A local energy with a node for a well with exponential walls

(a) A particle on the line has H = −d²/dx² + V with V = (1/4)e^(−2x) + 9e^(2x) (ħ²/2m = 1). E₀ < E₁ < … are its levels. Bound the excited level E₁.
(b) As in (a), with V = 9e^(−2x) + 9e^(2x).

Bounds are rounded outwards (lower ones down, upper ones up). Gaps and percentages come from the rounded numbers as printed.

(a) Put y = e^(−x) > 0, so that y′ = −y and V = y²/4 + 9/y².

Let ξ = P exp(−∫W dx) have one node. States that vanish at ξ's node form a subspace of codimension one, on which Barta's argument works on each side, so E₁ ≥ inf U with U = Hξ/ξ = V + W′ − W² + (2WP′ − P″)/P. W is chosen to cancel the pole, and primes mean d/dx.

Take P = y − 3 and W = 3/y − y/2. Then
  2WP′ − P″ = y² − y − 6 = (y + 2)(y − 3)
  V + W′ − W² = y/2 + 3 + 3/y
  U = 3y/2 + 5 + 3/y
  y(U − 46/5) = 3y²/2 − 21y/5 + 3 = (3/2)(y − 7/5)² + 3/50 ≥ 0
so E₁ ≥ 46/5 = 9.2.

Take P = y − 5/2 and W = −y/2 − 3/8 + 45/(16y). Then
  2WP′ − P″ = y² − y/4 − 45/8 = (y + 9/4)(y − 5/2)
  V + W′ − W² = y/8 + 171/64 + 315/(64y) + 279/(256y²)
  U = 9y/8 + 315/64 + 315/(64y) + 279/(256y²)
  y²(U − 157/16) = 9y³/8 − 313y²/64 + 315y/64 + 279/256 = (y − 9/4)²(9y/8 + 11/64) + 225/1024 ≥ 0
so E₁ ≥ 157/16 > 9.81.

Upper bound. The eigenvalues of H on any two-dimensional subspace, its Ritz values, lie above E₀ and E₁ in turn. Take φ = y^(7/2) e^(−3y/2) and the orthogonal χ = (y − 7/3)φ. Matrix elements are taken as (g, Hh) = ∫(g′h′ + Vgh). Averaging over the normalized φ², ⟨yⁿ⁺¹⟩/⟨yⁿ⟩ = (n + 7)/3, so ⟨1/y²⟩ = 3/10, ⟨1/y⟩ = 1/2, ⟨y⟩ = 7/3, ⟨y²⟩ = 56/9, ⟨y³⟩ = 56/3 and ⟨y⁴⟩ = 560/9. Then
  (φ, Hφ) = ⟨5y²/2 − 21y/2 + 49/4 + 9/y²⟩ = 140/9 − 49/2 + 49/4 + 27/10 = 1081/180
  (φ, Hχ) = ⟨5y³/2 − 107y²/6 + 161y/4 − 343/12 + 9/y − 21/y²⟩ = 140/3 − 2996/27 + 1127/12 − 343/12 + 9/2 − 63/10 = −103/135
  (χ, Hχ) = ⟨5y⁴/2 − 151y³/6 + 3235y²/36 − 392y/3 + 2725/36 − 42/y + 49/y²⟩ = 1400/9 − 4228/9 + 45290/81 − 2744/9 + 2725/36 − 21 + 147/10 = 15259/1620
  ‖χ‖² = ⟨y² − 14y/3 + 49/9⟩ = 56/9 − 98/9 + 49/9 = 7/9
The Ritz values solve (E − 1081/180)(E − 15259/1260) = 10609/14175, so E₀ ≤ 11413/1260 − √((641/210)² + 10609/14175) < 5.89 and E₁ ≤ 11413/1260 + √((641/210)² + 10609/14175) < 12.24.

So 9.81 ≤ E₁ ≤ 12.24, a gap of 42% of the spacing E₁ − E₀ (5.76). Numerically (uncertified) E₁ ≈ 11.440. On the same scale the lower bounds 9.20 and 9.81 miss it by 39% and 28%, and the upper by 14%.

(b) Put y = e^(−x) > 0, so that y′ = −y and V = 9y² + 9/y².

Take P = y − 1 and W = 5/(2y) − 3y. Then
  2WP′ − P″ = 6y² − y − 5 = (6y + 5)(y − 1)
  V + W′ − W² = 3y + 15 + 5/(2y) + 11/(4y²)
  U = 9y + 20 + 5/(2y) + 11/(4y²)
  y²(U − 273/8) = 9y³ − 113y²/8 + 5y/2 + 11/4 = (y − 1)²(9y + 3/4) + (25/8)(y − 4/5)² ≥ 0
so E₁ ≥ 273/8 > 34.12.

Take P = y − 1 and W = −3y − 1/2 + 3/y. Then
  2WP′ − P″ = 6y² − 6 = (6y + 6)(y − 1)
  V + W′ − W² = 71/4 + 6/y
  U = 6y + 95/4 + 6/y
  y(U − 143/4) = 6y² − 12y + 6 = 6(y − 1)² ≥ 0
so E₁ ≥ 143/4 = 35.75.

Upper bound. Take φ = y⁷ e^(−7y) and the orthogonal χ = (y − 1)φ. Averaging over the normalized φ², ⟨yⁿ⁺¹⟩/⟨yⁿ⟩ = (n + 14)/14, so ⟨1/y²⟩ = 49/39, ⟨1/y⟩ = 14/13, ⟨y⟩ = 1, ⟨y²⟩ = 15/14, ⟨y³⟩ = 60/49 and ⟨y⁴⟩ = 510/343. Then
  (φ, Hφ) = ⟨58y² − 98y + 49 + 9/y²⟩ = 435/7 − 98 + 49 + 147/13 = 2225/91
  (φ, Hχ) = ⟨58y³ − 163y² + 154y − 49 + 9/y − 9/y²⟩ = 3480/49 − 2445/14 + 154 − 49 + 126/13 − 147/13 = −303/1274
  (χ, Hχ) = ⟨58y⁴ − 228y³ + 332y² − 210y + 58 − 18/y + 9/y²⟩ = 29580/343 − 13680/49 + 2490/7 − 210 + 58 − 252/13 + 147/13 = 12007/4459
  ‖χ‖² = ⟨y² − 2y + 1⟩ = 15/14 − 2 + 1 = 1/14
The Ritz values solve (E − 2225/91)(E − 24014/637) = 91809/115934, so E₀ ≤ 39589/1274 − √((8439/1274)² + 91809/115934) < 24.40 and E₁ ≤ 39589/1274 + √((8439/1274)² + 91809/115934) < 37.76.

So 35.75 ≤ E₁ ≤ 37.76, a gap of 16% of the spacing E₁ − E₀ (12.9). Numerically (uncertified) E₁ ≈ 37.172. On the same scale the lower bounds 34.12 and 35.75 miss it by 24% and 11%, and the upper by 4.6%.